Weighted clusters for the spin-1/2 Heisenberg model on the square-hexagon-dodecagon lattice with the diameters of its hexagons, J = (1, 1, 1, 1)

Spins 1/2 sit on the infinite square-hexagon-dodecagon lattice with the diameters of its hexagons. Its 2D cell has twelve sites (A1 to A12), and A8(0,1) is A8 shifted by (0,1) cells. Each cell's 24 bonds form four symmetry classes:
class 1, J₁ = 1: A1–A12, A2–A7, A3–A11, A4–A5, A6–A10, A8–A9 (making dimers)
class 2, J₂ = 1: A1–A8(0,1), A2–A4, A3–A6(1,0), A5–A7, A9–A12(0,−1), A10–A11(−1,0) (making dimers)
class 3, J₃ = 1: A1–A2, A3–A7, A4–A10, A5–A9, A6–A8, A11–A12 (making dimers)
class 4, J₄ = 1: A1–A3, A2–A11, A4–A8, A5–A6, A7–A12, A9–A10 (diameters, making dimers)
H = Σ J Sᵢ·Sⱼ counts each bond once, with ħ = 1. Bound the ground-state energy per site, e.

Bounds are rounded outwards (lower ones down, upper ones up), and a tiny safety margin can shift even round values. Unless stated otherwise, gaps and percentages come from the printed numbers.

Let c₁, c₂, c₃, c₄ be the means of ⟨S·S⟩ over each class. Then e = 0.5 c₁ + 0.5 c₂ + 0.5 c₃ + 0.5 c₄. Adding angular momenta shows c₁ + c₂ + c₃ + c₄ ≥ −3/2 on a four-arm star (A1, A2, A3, A12, A8(0,1)). Multiplying by 0.5 gives e ≥ −0.7500.

Any state bounds e from above. These repeat a unit along the given cell vectors, perhaps with commuting or disjoint gates on top, so that interval arithmetic can evaluate them on the infinite lattice.
optimized unit | repeated by | e ≤
twelve unentangled spins | (1,0) (0,1) | −0.5 + 10⁻⁶
twelve spins with 24 commuting gates exp(−iθSᶻSᶻ), one a bond, in local axes | (1,0) (0,1) | −0.6394
one 12-site cluster | (1,0) (0,1) | −0.6531
one 12-site cluster joined by two 4-site gates | (1,0) (0,1) | −0.6745

For Anderson's cluster bound, spread one cell's total couplings, 6 for c₁, 6 for c₂, 6 for c₃ and 6 for c₄, over the matching terms in a cluster, to make an operator W. Averaged over its symmetry copies, ⟨W⟩ = 12e in the ground state, so e ≥ λ/12 for its lowest eigenvalue λ. The weights can be tuned, and other terms added with weights that cancel over equivalent places, since neither changes that average. These are six of 50 clusters tried with tuned weights, each the best trade-off of bound and simplicity in its size range, except IV, picked as a weaker contrast:
I, A1 with its four neighbours and two further sites: A1, A12, A2, A8(0,1), A3, A7, A4
II, A1 with its four neighbours and four further sites: A1, A12, A2, A8(0,1), A3, A11, A7, A9(0,1), A4
III, A1 with its four neighbours and six further sites: A1, A12, A2, A8(0,1), A3, A11, A7, A9(0,1), A6(0,1), A4, A4(0,1)
IV, a square with its eight neighbours: A1, A12, A9(0,1), A8(0,1), A2, A11, A5(0,1), A6(0,1), A3, A7, A4(0,1), A10(0,1)
V, A1 with its four neighbours and eight further sites: A1, A12, A2, A8(0,1), A3, A11, A7, A9(0,1), A6(0,1), A4, A4(0,1), A6(1,0), A5
VI, a square with its eight neighbours and four further sites: A1, A12, A9(0,1), A8(0,1), A2, A11, A5(0,1), A6(0,1), A3, A7, A4(0,1), A10(0,1), A5, A2(0,1), A6(1,0), A11(−1,1)

The table has certified lower bounds on e, with the number of free weights in brackets. The gap is from a row's best bound to the best trial state's energy, relative to that energy's magnitude, 0.6745.
cluster | sites | bonds by class | equal weights | tuned weights | added pair terms | added four-site terms | gap | seconds
I | 7 | 2+2+2+2 | −0.8065 | −0.7501 (4) | −0.7501 (10) | −0.7501 (31) | 11% | 0.1
II | 9 | 4+3+3+3 | −0.7667 | −0.7359 (9) | −0.7191 (24) | not run | 6.6% | 0.3
III | 11 | 4+3+4+4 | −0.7389 | −0.7191 (11) | −0.7110 (35) | not run | 5.4% | 1
IV | 12 | 6+2+6+6 | −0.7886 | −0.7232 (3) | −0.7186 (5) | −0.7178 (20) | 6.4% | 0.9
V | 13 | 5+5+4+4 | −0.7373 | −0.7110 (14) | −0.7028 (53) | not run | 4.2% | 10
VI | 16 | 6+6+6+6 | −0.7395 | −0.7105 (4) | −0.7059 (11) | not run | 4.7% | 20
On V, tuned weights close 42% of the gap from −0.7373 and added pair terms 13%. The 11 sites of III beat the 12 of IV by 0.0068.

Number the sites of V from 1 to 13. Each row's terms share its weight evenly.
for | terms | equal weight | mean in a ground state of that W | tuned weight
c₁ | 1–2 | 1.2 | −0.335 | 2.4
c₁ | 3–7 | 1.2 | −0.340 | 1.5
c₁ | 4–8 | 1.2 | −0.325 | 1
c₁ | 5–6 | 1.2 | −0.336 | 1.1
c₁ | 10–13 | 1.2 | −0.589 | 0
c₂ | 1–4 | 1.2 | −0.225 | 2.7
c₂ | 2–8 | 1.2 | −0.337 | 0.8
c₂ | 3–10 | 1.2 | −0.307 | 1
c₂ | 5–12 | 1.2 | −0.374 | 1
c₂ | 7–13 | 1.2 | −0.327 | 0.5
c₃ | 1–3 | 1.5 | −0.371 | 2.6
c₃ | 2–6 | 1.5 | −0.398 | 0.9
c₃ | 4–9 | 1.5 | −0.430 | 1.1
c₃ | 5–7 | 1.5 | −0.349 | 1.4
c₄ | 1–5 | 1.5 | −0.370 | 2.6
c₄ | 2–7 | 1.5 | −0.354 | 1.3
c₄ | 3–6 | 1.5 | −0.398 | 1
c₄ | 4–11 | 1.5 | −0.430 | 1.1
Equal weights let c₁ be −0.589 on 10–13 but −0.325 on the equivalent 4–8. Tuning gives these two terms the weights 0 and 1.0, and both means become −0.369 in a mixture of the tuned W's lowest states. For total Sᶻ = 1/2, 3/2, 5/2, 7/2, 9/2, W's lowest levels are −8.5335, −8.5335, −8.3423, −6.6972, −4.4021, and no other sector goes below the least of them. With these rounded weights, interval Cholesky factorization proves W ≥ −8.5336, so e ≥ −0.7112. The table's −0.7110 comes from a separate certificate, with the weights tuned to seven decimals.

That optimum still tells apart operators that the lattice makes equivalent. Added terms equalize the sets (a), (b) and (c) in turn, each the best of up to four tried, using 13 of the 39 further free weights.
set | added terms | mean just before its turn | weight
(a) | S·S on 1–11 | 0.178 | −0.31
(a) | S·S on 1–12 | 0.183 | −0.66
(a) | S·S on 2–13 | 0.211 | 0.58
(a) | S·S on 4–5 | 0.184 | −0.42
(a) | S·S on 6–10 | 0.217 | 0.51
(a) | S·S on 7–8 | 0.205 | 0.3
(b) | S·S on 1–9 | 0.179 | −0.25
(b) | S·S on 1–10 | 0.174 | −0.9
(b) | S·S on 3–4 | 0.182 | −0.34
(b) | S·S on 5–13 | 0.207 | 0.18
(b) | S·S on 6–8 | 0.211 | 0.89
(b) | S·S on 7–12 | 0.209 | 0.42
(c) | S·S on 4–13 | 0.204 | −0.27
(c) | S·S on 8–10 | 0.218 | 0.19
(c) | S·S on 8–12 | 0.217 | −0.17
(c) | S·S on 10–12 | 0.222 | 0.25
The 18 earlier weights are now 2.78, 1.32, 1.15, 0.79, −0.04, 2.78, 0.98, 0.82, 0.87, 0.55, 2.74, 0.76, 1.14, 1.36, 2.77, 1.28, 0.82, 1.13. With this rounding, W ≥ −8.4700, so e ≥ −0.7059, a gain of 0.0053. With unrounded weights, the three steps bring 50.5%, 44.9% and 4.6% of the gain. The table's −0.7028 comes from a separate certificate, with all 53 free weights tuned to seven decimals.

The best lower bound is the table's entry for V with added pair terms, whose certificate isn't printed. So −0.7028 ≤ e ≤ −0.6745, which is 0.1745 to 0.2028 below the unentangled state's −0.5. Quantum Monte Carlo on 768 sites at temperature 1/40 gives an uncertified −0.6834 ± 0.0001, 69% of the way from the lower bound to the upper.
uncertified mean | optimum of cluster V | best trial state | difference × coefficient in e
c₁ | −0.3731 | −0.3766 | −0.0018
c₂ | −0.3241 | −0.2714 | 0.0264
c₃ | −0.3542 | −0.3506 | 0.0018
c₄ | −0.3541 | −0.3506 | 0.0018
The last column adds up to 0.0282, which differs from cluster V's gap of 0.0283 owing to rounding.

Retuning cluster V, without added terms, at other values of J₄ gives these bounds, beside its uncertified means:
J₄ | e ≥ | c₁ | c₂ | c₃ | c₄
0.25 | −0.6035 | −0.39 | −0.39 | −0.37 | −0.21
0.5 | −0.6330 | −0.39 | −0.37 | −0.38 | −0.26
0.75 | −0.6688 | −0.38 | −0.35 | −0.37 | −0.31
1.25 | −0.7595 | −0.35 | −0.30 | −0.35 | −0.41
1.5 | −0.8139 | −0.33 | −0.28 | −0.33 | −0.46
2 | −0.9396 | −0.28 | −0.23 | −0.28 | −0.54
Used as a trial state at another J₄, the original ground state has energy e + (0.5 c₄)(J₄ − 1), which can't be below that row's bound. Since e ≤ −0.6745, J₄ = 2 gives c₄ ≥ (−0.9396 + 0.6745)/0.5 ≥ −0.531 and J₄ = 0.25 gives c₄ ≤ (−0.6035 + 0.6745)/(−0.375) ≤ −0.189.